Seven quantum particles joined as a network of 13 bonds: bounds from springs

Seven distinguishable particles of mass 1 move in the three-dimensional continuum at zero total momentum. They are bonded along 14, 15, 23, 24, 26, 27, 34, 35, 36, 37, 45, 47, 56, and H = Σpᵢ²/2mᵢ + Σ_bonds v(r), with ħ = 1. Bound the ground-state energy E for v = ln r and v = r⁴.

Bounds are rounded outwards (lower ones down, upper ones up), and the constants in their formulas in the safe direction. Percentages come from the printed numbers.

If the kinetic energy is at least Σap², with each p conjugate to its bond, then E is at least the sum of the lowest levels e(a) of ap² + v. The naive split divides each particle's 1/2m equally among its bonds. Any springs kr²/2 on the bonds give a split that wastes nothing: if their ground state has ⟨r²⟩ = (3/2)D on a bond, then a = kD²/2 and p = Σₗ⟨rₗ·r⟩pₗ/⟨r²⟩ (optimized Hall–Post). In the tables D, a and e are rounded down in turn, and sums count each bond of a row. For k = 1 the normal modes' z = ω² solve z⁶ − 26z⁵ + 273z⁴ − 1474z³ + 4288z² − 6322z + 3661 = 0, and are 1.70, 2.62, 4.37, 4.86, 6.11, 6.34, so Σω = ΣD ≈ 12.21.
bonds | naive a | D | a
14 | 1/4 + 1/10 = 7/20 | 1.04895 | 0.55014
15 | 1/4 + 1/8 = 3/8 | 1.06684 | 0.56907
23 | 1/8 + 1/10 = 9/40 | 0.86326 | 0.37260
24 | 1/8 + 1/10 = 9/40 | 0.88727 | 0.39362
26 | 1/8 + 1/6 = 7/24 | 0.98059 | 0.48077
27 | 1/8 + 1/6 = 7/24 | 0.96045 | 0.46123
34 | 1/10 + 1/10 = 1/5 | 0.83565 | 0.34915
35 | 1/10 + 1/8 = 9/40 | 0.89084 | 0.39679
36 | 1/10 + 1/6 = 4/15 | 0.93086 | 0.43325
37 | 1/10 + 1/6 = 4/15 | 0.93314 | 0.43537
45 | 1/10 + 1/8 = 9/40 | 0.88211 | 0.38905
47 | 1/10 + 1/6 = 4/15 | 0.93929 | 0.44113
56 | 1/8 + 1/6 = 7/24 | 0.98764 | 0.48771

For v = ln r, scaling gives e(a) ≥ 1.04433 + (ln a)/2. The best springs obey k ∝ 1/D, solved by iteration (0.06 s) and rounded.
bond | naive e | e at k = 1 | tuned k | D | a | e
14 | 0.5194 | 0.7455 | 0.71 | 1.21604 | 0.52495 | 0.7221
15 | 0.5539 | 0.7624 | 0.7 | 1.24362 | 0.54130 | 0.7374
23 | 0.2985 | 0.5507 | 0.96 | 0.90368 | 0.39198 | 0.5760
24 | 0.2985 | 0.5781 | 0.93 | 0.93413 | 0.40575 | 0.5933
26 | 0.4282 | 0.6781 | 0.81 | 1.06724 | 0.46129 | 0.6574
27 | 0.4282 | 0.6574 | 0.84 | 1.03269 | 0.44790 | 0.6427
34 | 0.2396 | 0.5182 | 1 | 0.86782 | 0.37655 | 0.5559
35 | 0.2985 | 0.5821 | 0.92 | 0.94437 | 0.41024 | 0.5988
36 | 0.3834 | 0.6261 | 0.87 | 1.00104 | 0.43590 | 0.6291
37 | 0.3834 | 0.6285 | 0.87 | 0.99390 | 0.42970 | 0.6219
45 | 0.2985 | 0.5723 | 0.92 | 0.94587 | 0.41154 | 0.6004
47 | 0.3834 | 0.6351 | 0.86 | 1.00514 | 0.43443 | 0.6274
56 | 0.4282 | 0.6853 | 0.8 | 1.08319 | 0.46932 | 0.6660
Summing over bonds gives E ≥ 4.9417 (naive), 8.2198 (k = 1) and 8.2284 (tuned k). Parabolas α + 0.591 kr²/2 that touch v lie above it, so envelope theory gives Σα + (3/2)Σω ≤ −2.0729 + 16.9134 × √0.591, and E ≤ 10.9296. A Gaussian with variances sD has ⟨H⟩ ≤ 4.2284/s + 6.5 ln s + 4.8261, so E ≤ 8.5313 at s = 0.651. Write it as exp(−ρ²/4s). Any function of this hyperradius ρ sees at most −0.93965∇² + 13 ln ρ − 13.593 in 18 dimensions, the operator that reproduces those terms, so E ≤ 8.4719.
Thus 8.2284 ≤ E ≤ 8.4719. Relative to ⟨T⟩ = 6.5, the three splits fall short by 54%, 3.9% and 3.7%, and the envelope misses by 38%. Tuning the springs closes 3% of the gap left at k = 1.

For v = r⁴, scaling gives e(a) ≥ 3.79967 a^(2/3). The best springs obey k ∝ D, solved by iteration (0.06 s) and rounded.
bond | naive e | e at k = 1 | tuned k | D | a | e
14 | 1.887 | 2.55110 | 0.99 | 1.06675 | 0.56328 | 2.59156
15 | 1.975 | 2.60929 | 1 | 1.08090 | 0.58417 | 2.65524
23 | 1.405 | 1.96746 | 0.85 | 0.92055 | 0.36015 | 1.92339
24 | 1.405 | 2.04078 | 0.87 | 0.94298 | 0.38680 | 2.01714
26 | 1.671 | 2.33186 | 0.94 | 1.02292 | 0.49179 | 2.36736
27 | 1.671 | 2.26824 | 0.93 | 1.00604 | 0.47063 | 2.29896
34 | 1.299 | 1.88402 | 0.83 | 0.89629 | 0.33338 | 1.82686
35 | 1.405 | 2.05172 | 0.87 | 0.94541 | 0.38880 | 2.02409
36 | 1.574 | 2.17556 | 0.9 | 0.97895 | 0.43125 | 2.16886
37 | 1.574 | 2.18265 | 0.91 | 0.98374 | 0.44032 | 2.19916
45 | 1.405 | 2.02495 | 0.86 | 0.93140 | 0.37302 | 1.96894
47 | 1.574 | 2.20186 | 0.91 | 0.98855 | 0.44464 | 2.21352
56 | 1.671 | 2.35425 | 0.95 | 1.02605 | 0.50006 | 2.39383
Summing over bonds gives E ≥ 20.516 (naive), 28.64374 (k = 1) and 28.64891 (tuned k). Parabolas α + 3.48 kr²/2 that touch v lie below it, so envelope theory gives Σα + (3/2)Σω ≥ −8.146 + 17.482 × √3.48, and E ≥ 24.466. A Gaussian with variances sD has ⟨H⟩ ≤ 4.3707/s + 189.34 s², so E ≤ 29.011 at s = 0.226. Functions of its hyperradius see at most −0.97127∇² + 0.52595 ρ⁴ in 18 dimensions, so E ≤ 28.915.
Thus 28.64891 ≤ E ≤ 28.915. Relative to the best upper bound, the three splits fall short by 29%, 0.94% and 0.92%, and the envelope misses by 15%. Tuning the springs closes 2% of the gap left at k = 1.